Lowest level of a hexomino with repulsive walls

· A · ·
· B · ·
C D E F

In the union of these 6 unit squares, a particle has the energy ∫|∇ψ|² + ∮αψ², so that ∂ψ/∂n + αψ = 0 on the boundary. Here α = 1 on every wall. Bound the lowest eigenvalue λ, in the continuum. Which shared edges matter most to the lower bound?

Bounds are rounded outwards (lower ones down, upper ones up). Gaps and losses come from the printed bounds.

A constant ψ gives λ ≤ (1×14)/6 = 7/3. Along a straight run of squares, the energy per unit probability is at least the lowest level of an interval with the same length and end coefficients.

direction | runs | length | α at the ends | level ≥
along x | A, B | 1 | 1, 1 | 1.7070
along x | CDEF | 4 | 1, 1 | 0.2899
along y | ABD | 3 | 1, 1 | 0.4340
along y | C, E, F | 1 | 1, 1 | 1.7070

No square's two runs are cheaper than D's, so slicing gives λ ≥ 0.7239.

From above, try a piecewise bilinear ψ with these corner values:

 ·  6  6  ·  ·
 · 13 13  ·  ·
 8 18 19 12  6
 9 15 16 12  6

Summed over A to F, ∫|∇ψ|² = (294 + 184 + 406 + 60 + 204 + 216)/6 = 682/3 and ∫ψ² = (3396 + 9022 + 5824 + 10434 + 7932 + 3024)/36 = 9908/9. The integral of ψ² is 6026/3 where α = 1. So λ ≤ 5031/2477 ≤ 2.032.

Hersch's method gives each shared edge its own number p, and adds p∫ψ² over that edge to the energy on one side and −p∫ψ² on the other, which changes nothing in total. Each square then separates into intervals with these Robin coefficients at their ends (α at walls), and λ is at least the lowest square's level. The table gives each interval's two coefficients and its ground state, with rounded constants and coordinates measured within the square, and adds up the exact levels, each rounded down.

square | x ends: ground state | y ends: ground state | level ≥
A | (1, 1): cos(1.31x − 0.65) | (−0.468, 1): sin(0.233(1−y) + 0.23) | 1.7070 + 0.0543 = 1.7613
B | (1, 1): cos(1.31x − 0.65) | (−0.279, 0.468): sin(0.234(1−y) + 0.46) | 1.7070 + 0.0549 = 1.7619
C | (1, −0.468): sin(0.233x + 0.23) | (1, 1): cos(1.31y − 0.65) | 0.0543 + 1.7070 = 1.7613
D | (0.468, 0.279): cos(0.834x − 0.51) | (1, 0.279): cos(1.03y − 0.77) | 0.6957 + 1.0670 = 1.7627
E | (−0.279, 0.468): sin(0.234(1−x) + 0.46) | (1, 1): cos(1.31y − 0.65) | 0.0549 + 1.7070 = 1.7619
F | (−0.468, 1): sin(0.233(1−x) + 0.23) | (1, 1): cos(1.31y − 0.65) | 0.0543 + 1.7070 = 1.7613

Hence λ ≥ 1.7613, set by A, C and F. Subdividing tightens this. Each row below uses the optimal p on its grid for the lower bound, and Rayleigh–Ritz with piecewise biquadratic functions for the upper one. Graded parts grow as 1:3:5:… from both ends.

parts per side | numbers p | functions | lower | upper | gap/upper | time
1 | 5 | 39 | 1.7620 | 1.7702 | 0.46% | 10 ms
2 equal | 34 | 125 | 1.7658 | 1.7695 | 0.21% | 20 ms
4 graded | 164 | 441 | 1.76825 | 1.76917 | 0.052% | 30 ms
8 graded | 712 | 1649 | 1.76889 | 1.76914 | 0.014% | 80 ms
16 graded | 2960 | 6369 | 1.769074 | 1.769137 | 0.0036% | 0.3 s

The undivided squares give 1.762 with optimal p. Here one edge at a time is held at p = 0, a plain Neumann cut, and the others are re-optimized.

edge | size of its best p | λ ≥ | loss
C–D | 0.47 | 1.599 | 0.163
B–D | 0.28 | 1.623 | 0.139
D–E | 0.28 | 1.641 | 0.121
A–B | 0.47 | 1.652 | 0.110
E–F | 0.47 | 1.662 | 0.100